Searching for the best lower bound from a fixed number of operators: 6 electrons in 6 orbitals of the triplet [CH]C(=O)O with its O4–H6 bond stretched to 1.25 Å

The triplet C₂H₂O₂ (SMILES [CH]C(=O)O, with its heavy atoms numbered from the left), with its O4–H6 bond stretched from 0.97 to 1.25 Å. Bond lengths in Å: C1–C2 1.40. We keep 6 electrons in 6 localized ROHF/6-31G* orbitals of the triplet, and freeze the other 24. Filled in the mean field: 1 = σ(C1–C2), 2 = σ(O4–H6). Half filled: 3 = sp(C1), 4 = p(C1). Empty: 5 = σ*(O4–H6), 6 = σ*(C1–C2).

Let a_p and b_p remove an up and a down electron from orbital p, and E_pq = a_p†a_q + b_p†b_q. Then H = Σ h_pq E_pq + ½ Σ (pq|rs) (E_pq E_rs − δ_qr E_ps) is defined by these rounded integrals, with h_pq = h_qp and (pq|rs) = (qp|rs) = (rs|pq). Any others are set to zero. That can drop small repulsion integrals, apart from their mean field, which we add to h. With that and the rounding, this H is only a model of the active space. Energies are in millihartree.
h11 = −3093, h22 = −2412, h33 = −2242, h44 = −2218, h55 = −1619, h66 = −1871, h12 = 52, h15 = −52, h16 = −74, h23 = 14, h25 = −238, h26 = −23, h35 = −15, h36 = −52, h56 = −46
(11|11) = 754, (11|22) = 251, (11|33) = 476, (11|44) = 494, (11|55) = 226, (11|66) = 668, (22|22) = 728, (22|33) = 188, (22|44) = 198, (22|55) = 623, (22|66) = 258, (33|33) = 613, (33|44) = 490, (33|55) = 174, (33|66) = 472, (44|44) = 518, (44|55) = 182, (44|66) = 478, (55|55) = 633, (55|66) = 231, (66|66) = 650
(13|13) = 41, (14|14) = 52, (15|15) = 4, (16|16) = 142, (25|25) = 180, (26|26) = 5, (34|34) = 38, (36|36) = 34, (46|46) = 27, (56|56) = 4
(11|12) = −8, (11|13) = −39, (11|15) = 34, (11|16) = −3, (11|23) = −7, (11|25) = 43, (11|26) = 20, (11|35) = 3, (11|36) = 33, (11|56) = 16, (22|13) = −4, (22|15) = −16, (22|16) = −36, (22|23) = 15, (22|25) = 96, (22|26) = −34, (22|35) = 3, (22|36) = 15, (22|56) = −23, (33|12) = −3, (33|13) = 40, (33|15) = 23, (33|16) = 88, (33|23) = −8, (33|25) = 28, (33|26) = 12, (33|35) = 9, (33|36) = −14, (33|56) = 17, (44|13) = 7, (44|15) = 23, (44|16) = 80, (44|23) = −6, (44|25) = 28, (44|26) = 13, (44|35) = 5, (44|36) = −9, (44|56) = 16, (55|12) = 7, (55|13) = −3, (55|15) = −20, (55|16) = −28, (55|23) = 13, (55|25) = −7, (55|26) = −28, (55|36) = 13, (55|56) = −15, (66|12) = −7, (66|13) = −36, (66|15) = 28, (66|16) = −9, (66|23) = −6, (66|25) = 43, (66|26) = 19, (66|35) = 3, (66|36) = 21, (66|56) = 14
(12|16) = 7, (12|25) = −9, (12|36) = −3, (13|16) = 26, (13|35) = 4, (13|36) = 12, (14|34) = 19, (14|45) = 4, (14|46) = 27, (15|16) = 8, (15|25) = 7, (16|23) = −3, (16|25) = −7, (16|35) = 3, (16|36) = −29, (16|56) = 12, (25|26) = −11, (25|35) = 6, (25|36) = 3, (25|56) = −16, (26|56) = 3, (34|46) = 10, (45|46) = 3

E₀ is the lowest energy of this finite-basis H for 6 electrons with total spin 1. ⟨H⟩ is linear in the moments γ_pq = ⟨E_pq⟩ and Γ(pq|rs) = ⟨E_pq E_rs⟩ − δ_qr γ_ps, the spin-free one- and two-electron reduced density matrices (RDMs). As H is real, we can take the state to be real, with γ_pq = γ_qp and Γ(pq|rs) = Γ(rs|pq) = Γ(qp|sr). Minimizing ⟨H⟩ over all values of the moments that meet a chosen set of necessary conditions is a semidefinite program, and gives a lower bound (the variational 2-RDM method, or bootstrap).

Our operators are the excitations E_pq, the triplet excitations M_pq = √6 b_p†a_q, the singlet pairs S_pq = b_q a_p + b_p a_q, the triplet pairs T_pq = √6 a_q a_p, the hole pairs S† and T†, and c_p = √2 a_p and c†. The square roots only clear fractions. Averaging a state over all directions of its spin leaves γ and Γ unchanged, so we always do so, for trial states too. Then γ and Γ determine the averages of our operators' products. Normal ordering gives
⟨E_pq†E_rs⟩ = δ_pr γ_qs + Γ(qp|rs)
⟨M_pq†M_rs⟩ = 3δ_pr γ_qs − Γ(qp|rs) − 2Γ(qs|rp)
⟨S_pq†S_rs⟩ = Γ(pr|qs) + Γ(ps|qr)
For holes, add 2δ_pq w_rs + 2δ_rs w_pq − δ_ps w_rq − δ_rq w_ps to each Γ(pq|rs), where w = δ − γ.

The N-representability conditions that we impose are:
- Sum rules, two for the number of electrons and one for the total spin: Σ γ_pp = 6, Σ_r Γ(pq|rr) = 5γ_pq and Σ Γ(pq|qp) = −10.
- Box bounds: 0 ≤ γ_pp ≤ 2, 0 ≤ Γ(pp|qq) ≤ 4, and any other γ is within ±1 and Γ within ±2.
- ⟨A†A⟩ ≥ 0 for each single operator A above.
- The square O†O has ⟨O†O⟩ ≥ 0 for every real combination O of the operators in a chosen basis, so that their moment matrix ⟨A†B⟩ is positive semidefinite. It has a block for each type of operator, and the constant 1 counts as type E. Complete blocks give the P (S, T), Q (S†, T†) and G (E, M) conditions.

This H is small enough to diagonalize, so we do that first. To make a trial state, we take the main kets of the exact lowest state, and optimize and round their amplitudes. This trial state, which we don't normalize, gives an upper bound. In its kets, pq creates the singlet pair a_p†b_q† + a_q†b_p†, pp creates a_p†b_p†, and a lone p creates a_p†.
ψ = 500|11 22 3 4⟩ − 68|11 55 3 4⟩ − 31|22 66 3 4⟩ − 12|22 46 1 3⟩ − 9|11 25 3 4⟩ − 9|22 66 1 4⟩ + 8|13 22 4 6⟩ − 8|22 33 4 6⟩ + 4|12 55 3 4⟩ + 4|55 66 3 4⟩ + 3|11 56 3 4⟩ − 3|22 45 1 3⟩ − 2|22 56 3 4⟩ + 2|46 55 1 3⟩ + |16 25 3 4⟩
Its energy is U ≈ −9949.182, and its correlation energy, counted from its first ket, is 36. The orbitals hold 1.99, 1.96, 1.00, 1.00, 0.04 and 0.01 electrons. By the gap we mean U minus the lower bound, and by a gain or loss a rise or fall of the lower bound. We also solve with complete blocks beforehand, and use that bound and E₀ to judge our progress and decide when to stop.

We start with the operators that act only within orbitals {1, 6}, {2, 5} or {3, 4}:
Complete blocks: c, c†
Block E: 1, E11, E16, E22, E25, E33, E34, E43, E44, E52, E55, E61, E66
Block M: M11, M16, M22, M25, M33, M34, M43, M44, M52, M55, M61, M66
Block S: S11, S16, S22, S25, S33, S34, S44, S55, S66
Block S†: S11†, S16†, S22†, S25†, S33†, S34†, S44†, S55†, S66†
Block T: T16, T25, T34
Block T†: T16†, T25†, T34†
The bound is then −13681.

We may add 14 operators, and want the smallest gap. We first choose them greedily. At each step we look for single operators or small groups that would rule out the current minimizer, and shortlist them, mainly by cheap estimates that use ψ. We try each candidate by solving again, and keep the one that raises the bound most per operator. Those that we show or work through are picked afterwards: the winner, and a sample that favours large gains and violations. Choices are made before rounding, and ties or very near ties are broken arbitrarily. Gains, losses and computed bounds follow from the rounded gaps, so a very small gain or loss shows as zero. Moments, matrix entries, weights and other diagnostics are each rounded from unrounded values, so they can disagree in the last digits, or show as zero when small. Numbers are computed in floating point unless they are called proved. Proved bounds are rounded outwards, and the windows between them come from the printed numbers, as do percentages. By the minimizer we mean the optimal moments, taken near their analytic centre if they aren't unique.

In tables, O combines the new operators, and perhaps some already in the basis, so that its square has a negative average at the minimizer.

Steps 1 to 10, showing only what we keep:
step | gap | add | O | ⟨O†O⟩ | in ψ | gain
1 | 3732 | M13 | M13 + M66 | −12 | <0.1 | 770
2 | 2962 | M26 | M22 + M26 | −13 | <0.1 | 574
3 | 2388 | E15 | E15 + 0.7 E11 − 0.7 E22 | −6.0 | 0.05 | 529
4 | 1859 | E36 | E36 + 0.7 E25 + 0.7 E66 | −5.5 | 0.03 | 485
5 | 1374 | E65 | E65 + 0.7 E16 − 0.7 E66 | −5.6 | 0.05 | 424
6 | 950 | E32 | E32 − E33 + 0.6 E22 | −6.0 | 1.0 | 219
7 | 731 | E21 | E21 − 0.7 E25 + 0.6 E55 | −5.3 | 0.07 | 206
8 | 525 | S13† | S13† + S44† | −8.0 | 0.01 | 152
9 | 373 | E35 | E35 + 0.7 E16 + 0.7 E25 | −5.6 | 0.04 | 111
10 | 262.0 | E46 | E43 + E46 | −4.1 | 0.01 | 80.3

The dual solution is a certificate: it writes ⟨H⟩ as the bound plus nonnegative terms, such as weighted squares. A term's slack is its value in ψ, so the slacks add up to the gap and show where the bound, or ψ, falls short. In a tight certificate, an operator's square can therefore have a large weight only if the operator nearly annihilates ψ. A certificate's split into squares isn't unique, so squares that we quote in different places can come from different splits.

Step 11. The gap is 181.7. We try 30 candidates, and show 9.
Terms with most slack, taking at most one from each block: the square of E65 − 0.55 E55 − 0.53 E22 + 1.42 + … with weight 85 has 22; 8.0(2 + Γ(13|53)) has 16; 8.0(2 + Γ(14|54)) has 16.
(a) The minimizer has Γ(45|64) = −2 (0.00 in ψ; coefficient 6 in ⟨H⟩, counting every term with this moment), γ55 = 0.17, γ56 = 0.07, γ66 = 0.03, Γ(45|54) = −0.17 and Γ(46|64) = 0.00. For O = E45 + E46,
⟨O†O⟩ = [γ55 + Γ(45|54)] + [γ66 + Γ(46|64)] + 2[γ56 + Γ(45|64)] = 0.00 + 0.03 − 3.86 = −3.83, against 0.03 in ψ.
Adding E45 would constrain Γ(45|64), whose box-bound term has slack 12. It gains 11.5.
(b) The minimizer has Γ(45|46) = −2 (0.00 in ψ; coefficient 6 in ⟨H⟩), Γ(44|44) = 0.00, Γ(55|66) = 0.05 and Γ(56|65) = 0.01. For O = S44 + S56,
⟨O†O⟩ = 2Γ(44|44) + [Γ(55|66) + Γ(56|65)] + 4Γ(45|46) = 0.00 + 0.06 − 8.00 = −7.94, against less than 0.01 in ψ.
Adding S56 would constrain Γ(45|46), whose box-bound term has slack 12. It gains 34.6.
Gains from other candidates: M35 → 16.6; M46 and M54 → 11.3; M56 → 42.8; S15 → 36.3; S23 → 10.4; S15† → 34.1; T14, T45 and T46 → 21.4.
We keep M56, which moves an electron from σ*(C1–C2) to σ*(O4–H6) and flips its spin. Since M56 takes an electron from the nearly empty σ*(C1–C2), it nearly annihilates ψ, and its square averages to only 0.030 there. The new certificate has M56 in the square of M56 + 0.35 M22 − 0.3 M26 − 0.04 M44 + …, with weight 40, and its cross terms with M56 supply all of the coefficient 6 of Γ(45|64) in ⟨H⟩.

Step 12. The gap is 138.9. We try 29 candidates, and show 9.
(a) The minimizer has Γ(45|46) = −2 (0.00 in ψ; coefficient 6 in ⟨H⟩), γ44 = 1.00, γ55 = 0.10, γ66 = 0.03, Γ(44|44) = 0.00, Γ(55|66) = 0.04 and Γ(56|65) = −0.02. For O = S44† + 0.8 S56†,
⟨O†O⟩ = [4 − 4γ44 + 2Γ(44|44)] + 0.64[2 − γ55 − γ66 + Γ(55|66) + Γ(56|65)] + 3.2Γ(45|46) = 0.00 + 1.21 − 6.40 = −5.19, against 1.2 in ψ.
Adding S56† would constrain Γ(45|46), whose box-bound term has slack 12. It gains 12.2.
(b) The minimizer has Γ(13|53) = −2 (0.00 in ψ; coefficient 8 in ⟨H⟩), γ33 = 1.00, Γ(11|33) = 1.95, Γ(13|31) = −0.97, Γ(33|55) = 0.10 and Γ(35|53) = 0.10. For O = M13 − M35,
⟨O†O⟩ = [3γ33 − 2Γ(11|33) − Γ(13|31)] + [3γ55 − 2Γ(33|55) − Γ(35|53)] + 6Γ(13|53) = 0.07 + 0.00 − 12.00 = −11.93, against 0.1 in ψ.
Adding M35 would constrain Γ(13|53), whose box-bound term has slack 16. It gains 17.5.
(c) The minimizer has Γ(14|54) = −2 (0.00 in ψ; coefficient 8 in ⟨H⟩), γ11 = 1.96, Γ(11|55) = 0.16 and Γ(15|51) = −0.05. For O = S15† + S44†,
⟨O†O⟩ = [2 − γ11 − γ55 + Γ(11|55) + Γ(15|51)] + [4 − 4γ44 + 2Γ(44|44)] + 4Γ(14|54) = 0.05 + 0.00 − 8.00 = −7.95, against 0.01 in ψ.
Adding S15† would constrain Γ(13|53) and Γ(14|54), whose box-bound terms have slack 16 + 16 = 32. It gains 34.7.
Gains from other candidates: E12 → 16.6; E13, E31 and E53 → 45.5; E54 → 11.6; M15 → 32.8; S14 → 6.4; S15 → 33.1.
We keep S15†, which puts a singlet pair into σ(C1–C2) and σ*(O4–H6). Since S15† puts an electron into the nearly full σ(C1–C2), it nearly annihilates ψ, and its square averages to only 0.010 there. The new certificate has S15† in the square of S11† + 0.62 S15† + 0.39 S16† + 0.18 S33† + …, with weight 18, and its cross terms with S15† supply all of the coefficient 8 of Γ(13|53) in ⟨H⟩.

Step 13. The gap is 104.2. We try 27 candidates, and show 9.
Terms with most slack: 8.0(2 + Γ(13|35)) has 16; 8.0(2 + Γ(14|45)) has 16; 6.0(2 + Γ(45|46)) has 12.
The off-diagonal moments that lower the minimizer's energy most, relative to ψ, are Γ(13|44) = −1.93 (0.00 in ψ; coefficient 14 in ⟨H⟩), Γ(11|26) = −0.50 (0.00 in ψ; coefficient 40 in ⟨H⟩) and Γ(22|23) = −0.61 (0.00 in ψ; coefficient 30 in ⟨H⟩).
The minimizer has Γ(13|22) = 2 (0.00 in ψ; coefficient −8 in ⟨H⟩), γ22 = 1.92, Γ(11|22) = 3.80, Γ(12|21) = −1.90, Γ(12|23) = −1.00, Γ(22|33) = 1.91 and Γ(23|32) = −1.00. For O = M12 + 0.6 M32,
⟨O†O⟩ = [3γ22 − 2Γ(11|22) − Γ(12|21)] + 0.36[3γ22 − 2Γ(22|33) − Γ(23|32)] − 1.2[Γ(12|23) + 2Γ(13|22)] = 0.06 + 1.06 − 3.60 = −2.48, against 1.1 in ψ.
Adding M12 and M32 would constrain Γ(13|22), whose box-bound term has slack 6. They gain 13.6, and separately they gain 2.8 and 5.5.
Other candidates:
add | O | ⟨O†O⟩ | in ψ | gain
E12 | E12 − E36 | −1.9 | 0.02 | 14.3
E31 | E31 + E44 − 0.6 E22 | −5.2 | 1.1 | 23.6
E54 | E46 + 0.8 E54 | −2.6 | 0.63 | 11.5
M15 | M15 − 0.7 M33 | −4.2 | 1.5 | 34.1
M21, M23 | M21 + M23 | −5.8 | 0.17 | 12.0
M53 | M13 − 0.6 M53 | −1.5 | 1.1 | 16.7
S56 | S44 + S56 | −8.0 | <0.01 | 17.6
S35† | S13† + 0.8 S35† | −2.5 | 0.63 | 17.8
We keep M15, which moves an electron from σ*(O4–H6) to σ(C1–C2) and flips its spin.

Step 14. The gap is 70.1. We try 24 candidates, and show 8.
Slack in each block or other part of the certificate, leaving out any that rounds to zero: box bounds 24, single operators 2, E 18, M 12, S 1, S† 4, c† 9.
Terms with most slack: 6.0(2 + Γ(45|46)) has 12; the square of E22 + 0.91 E55 + 0.57 E21 − 1.81 + … with weight 65 has 10.
Off the diagonal, the energy is lowered most by Γ(13|44) = −1.95 (0.00 in ψ; coefficient 14 in ⟨H⟩), Γ(22|23) = −0.68 (0.00 in ψ; coefficient 30 in ⟨H⟩) and Γ(11|26) = −0.51 (0.00 in ψ; coefficient 40 in ⟨H⟩).
The minimizer has Γ(45|46) = −2 (0.00 in ψ; coefficient 6 in ⟨H⟩), γ44 = 1.00, γ55 = 0.10, γ66 = 0.03, Γ(44|44) = 0.00, Γ(55|66) = 0.05 and Γ(56|65) = −0.03. For O = S44† + 0.8 S56†,
⟨O†O⟩ = [4 − 4γ44 + 2Γ(44|44)] + 0.64[2 − γ55 − γ66 + Γ(55|66) + Γ(56|65)] + 3.2Γ(45|46) = 0.00 + 1.21 − 6.40 = −5.19, against 1.2 in ψ.
Adding S56† gains 12.0.
Other candidates:
add | O | ⟨O†O⟩ | in ψ | gain
E12 | E12 − E36 | −1.9 | 0.02 | 14.2
E14 | E14 − E34 | −1.7 | 0.01 | 5.0
E23 | E21 + E23 | −1.9 | 0.06 | 21.6
M14 | M14 − 0.7 M34 | −3.2 | 1.0 | 5.2
S56 | S44 + S56 | −8.0 | <0.01 | 16.4
S26† | S13† − S26† | −1.7 | 0.04 | 3.3
T12† | T12† + T16† | −1.7 | <0.01 | 1.9
We keep E23, which moves an electron from sp(C1) to σ(O4–H6).

With 14 operators added, the bound is −9997.7 and the gap is 48.5.

Later choices can make earlier ones redundant, so we next try swaps. We take out each of the added operators in turn, try up to 20 likely others in its place, and list the best of them. For up to seven rounds we make the best swap, unless it gains very little. After the first round, a table may show only the best swap and a random sample of the others.

Swap 1. The gap is 48.5.
take out | gap without it | put in | gap then
E15 | 54.0 | S56 | 37.7
E21 | 159.7 | E12 | 54.2
E23 | 70.1 | S56 | 53.7
E32 | 52.8 | S56 | 36.7
E35 | 162.4 | E53 | 65.4
E36 | 406 | M36 | 141.0
E46 | 129.3 | E64 | 53.7
E65 | 135.0 | S56 | 37.0
M13 | 405 | M31 | 114.2
M15 | 82.6 | E31 | 64.7
M26 | 380 | E26 | 52.3
M56 | 87.7 | E26 | 60.1
S13† | 202.6 | S13 | 94.9
S15† | 83.7 | S15 | 50.7
Without E32, the minimizer has Γ(45|46) = −2 (0.00 in ψ; coefficient 6 in ⟨H⟩), Γ(44|44) = 0.00, Γ(55|66) = 0.04 and Γ(56|65) = −0.03. For O = S44 + S56,
⟨O†O⟩ = 2Γ(44|44) + [Γ(55|66) + Γ(56|65)] + 4Γ(45|46) = 0.00 + 0.01 − 8.00 = −7.99, against less than 0.01 in ψ.
We swap E32 for S56.

Swap 2. The gap is 36.7.
Terms with most slack: the square of M16 + 0.83 M13 + 0.28 M66 − 0.18 M11 + … with weight 94 has 7; 3.0(2 + Γ(13|62)) has 6; the square of E21 − 0.51 E35 + 0.46 E55 − 0.3 E15 + … with weight 42 has 6.
take out | gap without it | put in | gap then
E35 | 151.2 | E53 | 56.1
E46 | 117.4 | E64 | 41.3
E65 | 40.3 | E63 | 29.29
M56 | 65.0 | E26 | 47.2
S56 | 52.8 | S56† | 40.8
S13† | 188.5 | S13 | 83.3
Without E65, the minimizer has Γ(12|63) = 0.98 (0.00 in ψ; coefficient −6 in ⟨H⟩), γ11 = 1.96, γ33 = 1.00, Γ(12|21) = −1.92 and Γ(36|63) = 0.01. For O = E21 − 0.6 E63,
⟨O†O⟩ = [γ11 + Γ(12|21)] + 0.36[γ33 + Γ(36|63)] − 1.2Γ(12|63) = 0.04 + 0.36 − 1.18 = −0.78, against 0.40 in ψ.
We swap E65 for E63.

Swap 3. The gap is 29.29.
Off the diagonal, the energy is lowered most by Γ(11|26) = −0.47 (0.00 in ψ; coefficient 40 in ⟨H⟩), Γ(25|25) = −0.31 (−0.27 in ψ; coefficient 180 in ⟨H⟩) and Γ(13|16) = −0.15 (−0.02 in ψ; coefficient 52 in ⟨H⟩).
take out | gap without it | put in | gap then
E21 | 146.4 | E12 | 34.2
E36 | 147.1 | S36 | 57.7
M13 | 378 | M31 | 88.0
M26 | 455 | E26 | 28.65
M56 | 147.7 | M65 | 42.3
S13† | 165.6 | E14 | 65.6
Without M26, the minimizer has Γ(22|26) = 2 (0.00 in ψ; coefficient −68 in ⟨H⟩) and Γ(11|26) = −2 (0.00 in ψ; coefficient 40 in ⟨H⟩). For A = E26, B = E11 and C = E22,
⟨A†A⟩ = γ66 + Γ(26|62) = 0
⟨A†B⟩ = Γ(11|26) = −2, ⟨B†B⟩ = γ11 + Γ(11|11) = 3.88
⟨A†C⟩ = γ26 + Γ(22|26) = 2.34, ⟨B†C⟩ = Γ(11|22) = 3.78, ⟨C†C⟩ = γ22 + Γ(22|22) = 3.88
So O = A + 0.7B − 0.7C has ⟨O†O⟩ = −6.0, against 0.04 in ψ.
We swap M26 for E26.

Swap 4. The gap is 28.65.
take out | gap without it | put in | gap then
E26 | 455 | M26 | 29.29
E36 | 146.5 | S36 | 57.9
E46 | 108.7 | E64 | 32.6
E63 | 42.1 | E12 | 25.14
M56 | 266.0 | M65 | 36.7
S13† | 160.2 | E14 | 61.2
Without E63, the minimizer has Γ(12|63) = 2 (0.00 in ψ; coefficient −6 in ⟨H⟩), γ22 = 1.94, γ66 = 0.03, Γ(12|21) = −1.93 and Γ(36|63) = 0.01. For O = E12 − E36,
⟨O†O⟩ = [γ22 + Γ(12|21)] + [γ66 + Γ(36|63)] − 2Γ(12|63) = 0.01 + 0.04 − 4.00 = −3.95, against 0.02 in ψ.
We swap E63 for E12.

Swap 5. The gap is 25.14.
Terms with most slack: the square of M16 + 0.74 M13 + 0.28 M66 + 0.17 M56 + … with weight 104 has 7; the square of E35 + 0.45 E66 + 0.43 E11 − 1.3 + … with weight 27 has 3.2; the square of S13† − 0.48 S11† + 0.29 S16† − 0.18 S15† + … with weight 119 has 2.7.
take out | gap without it | put in | gap then
E21 | 46.0 | S26† | 30.0
E23 | 233.7 | E32 | 42.3
E46 | 105.8 | E64 | 29.82
M15 | 57.6 | E31 | 39.4
M56 | 262.7 | M65 | 31.9
S15† | 58.8 | S15 | 24.42
Without S15†, the minimizer has Γ(14|54) = −2 (0.00 in ψ; coefficient 8 in ⟨H⟩), Γ(11|55) = 0.06, Γ(15|51) = −0.04 and Γ(44|44) = 0.00. For O = S15 + S44,
⟨O†O⟩ = [Γ(11|55) + Γ(15|51)] + 2Γ(44|44) + 4Γ(14|54) = 0.02 + 0.00 − 8.00 = −7.98, against 0.04 in ψ.
We swap S15† for S15.

Swap 6. The gap is 24.42.
take out | gap without it | put in | gap then
E12 | 42.6 | E63 | 29.26
E15 | 28.99 | E31 | 24.56
E21 | 45.9 | S26† | 30.8
E23 | 233.1 | E32 | 41.8
E26 | 457 | M26 | 29.48
E35 | 149.1 | E53 | 54.1
E36 | 401 | E63 | 128.3
E46 | 105.2 | E64 | 29.09
M13 | 376 | M31 | 85.2
M15 | 57.1 | E31 | 38.9
M56 | 258.7 | M65 | 32.5
S15 | 58.8 | S15† | 25.14
S56 | 84.3 | E56 | 34.1
S13† | 176.9 | S13 | 70.8
These swaps would gain very little, if anything, so we stop.

A greedy search favours the blocks that it has already opened. So for each block that lacks more than 6 operators at the start, we also try filling it first, and using the others only once it stops gaining. In both stages we undo any last steps that gain little per operator. These are the operators picked, with the gap after each:
Block E first: E13 → 3046; E36 → 2483; E15 → 1940; E26 → 1436; E56 → 926; E12 → 685; E23 → 487; E14 → 335; E35 → 204.9; E46 → 123.5; E45 → 95.7; E54 → 68.0; E31 → 49.4; E63 → 27.76.
Block M first: M13 → 2962; M26 → 2388; M15 → 1904; M65 → 1467; M36 → 1058; M21 → 761; M23 → 593; M35 → 360; M14 → 287.7; M63 → 238.4; M46 → 196.4; M31 → 164.5; M56 → 134.2; M12 → 112.3.
Block S first: S13 → 3131; S36 → 2626; S56 → 2223; S26 → 1821; S15 → 1440; S12 → 1262; S35 → 1147; S14 → 1060; S23 → 982; S45 → 951; S46 → 924; E56 → 669; E36 → 485; E21 → 335.
Block S† first: S13† → 3075; S36† → 2583; S26† → 2158; S15† → 1756; S56† → 1427; S12† → 1234; S23† → 1111; S35† → 999; S14† → 905; S45† → 873; S46† → 851; M65 → 582; E36 → 377; E12 → 221.5.
Block T first: T46 → 3661; M13 → 2892; M26 → 2318; E15 → 1788; M36 → 1349; E65 → 920; E32 → 699; E21 → 505; E35 → 391; S13† → 280.6; E36 → 218.2; M56 → 176.0; E46 → 134.8; S15† → 100.2.
Block T† first: we find no operator or small group in it that is worth adding.
We also try a beam search, with a tighter shortlist. It extends each basis by only its most promising candidates, and keeps the best four such bases of each size, counting those with equal gaps as one. It picks these, with the gap after each: M13 → 2962; M26 → 2388; E15 → 1859; E36 → 1374; M65 → 954; E23 → 744; E21 → 534; S13† → 376; E35 → 259.3; E46 → 178.8; M15 → 111.6; S15† → 75.4; S56 → 53.3; E26 → 38.3.

We can also work downwards, by completing blocks and then repeatedly dropping the new operators that the certificate needs least, until few enough are left:
blocks completed | new operators | gap with them all | left after pruning | gap
E | 24 | 7.16 | E13, E14, E15, E21, E23, E31, E36, E41, E46, E54, E56, E62, E63, E64 | 219.5
all | 96 | 2.402 | E13, E14, E15, E21, E23, E35, E36, E41, E46, E54, E56, M21, M56, S56† | 313
We also try completing block M, but even that doesn't beat the greedy choice, so we don't prune it.

The best choice that we kept is E12, E15, E21, E23, E26, E35, E36, E46, M13, M15, M56, S15, S56 and S13†, with a gap of 24.42 against the greedy 48.5. It has 10 operators in common with the greedy choice.

Completing every block, which gives all of P, Q and G, would leave a gap of 2.402. Adding the T1 and T2 conditions as well, ⟨O†O + OO†⟩ ≥ 0 for every cubic O, would leave 0.399.

The sum-of-squares certificate for the conditions that we chose, rounded to rational numbers and verified in exact arithmetic, proves E₀ ≥ −9973.61. These are some of its main squares:
weight | operator | slack
292 | E22 + 0.91 E55 − 0.3 E16 − 2.01 + … | 0.8
151 | M16 + 0.31 M13 + 0.16 M15 + 0.12 M66 + … | 5.4
110 | S22† + 0.52 S25† + 0.14 S55† − 0.09 S16† + … | 0.2
101 | E25 + 0.58 E26 − 0.17 E16 + 0.16 E52 + … | 0.8
92 | S55 − 0.63 S56 + 0.17 S22 − 0.11 S15 + … | 0.4
20 | M25 + 0.56 M55 + 0.35 M15 − 0.16 M52 + … | 0.1
The sum E22 + E55 counts the electrons in σ(O4–H6) and σ*(O4–H6) together, and that number fluctuates much less than its parts: its variance is 0.00030 in ψ, against 0.072 for E22 alone.
To see why S22† and S55† go together, note that S22†|11 55 3 4⟩ = S55†|11 22 3 4⟩. These kets have amplitudes −68 and 500 in ψ, so they cancel in S22† + 0.14 S55†. Its square averages to 0.00043 in ψ, against 0.073 for S22† alone.
Note that E25|11 55 3 4⟩ = E52|11 22 3 4⟩. These kets have amplitudes −68 and 500 in ψ, so they cancel in E25 + 0.14 E52. Its square averages to 0.0016 in ψ, against 0.038 for E25 alone.

With the trial state, we have proved −9973.61 ≤ E₀ ≤ −9949.18, a window of 24.43, or 68% of ψ's correlation energy. Our earlier diagonalization gave E₀ ≈ −9949.50, so the lower bound is off by 24.11 and the upper by 0.32.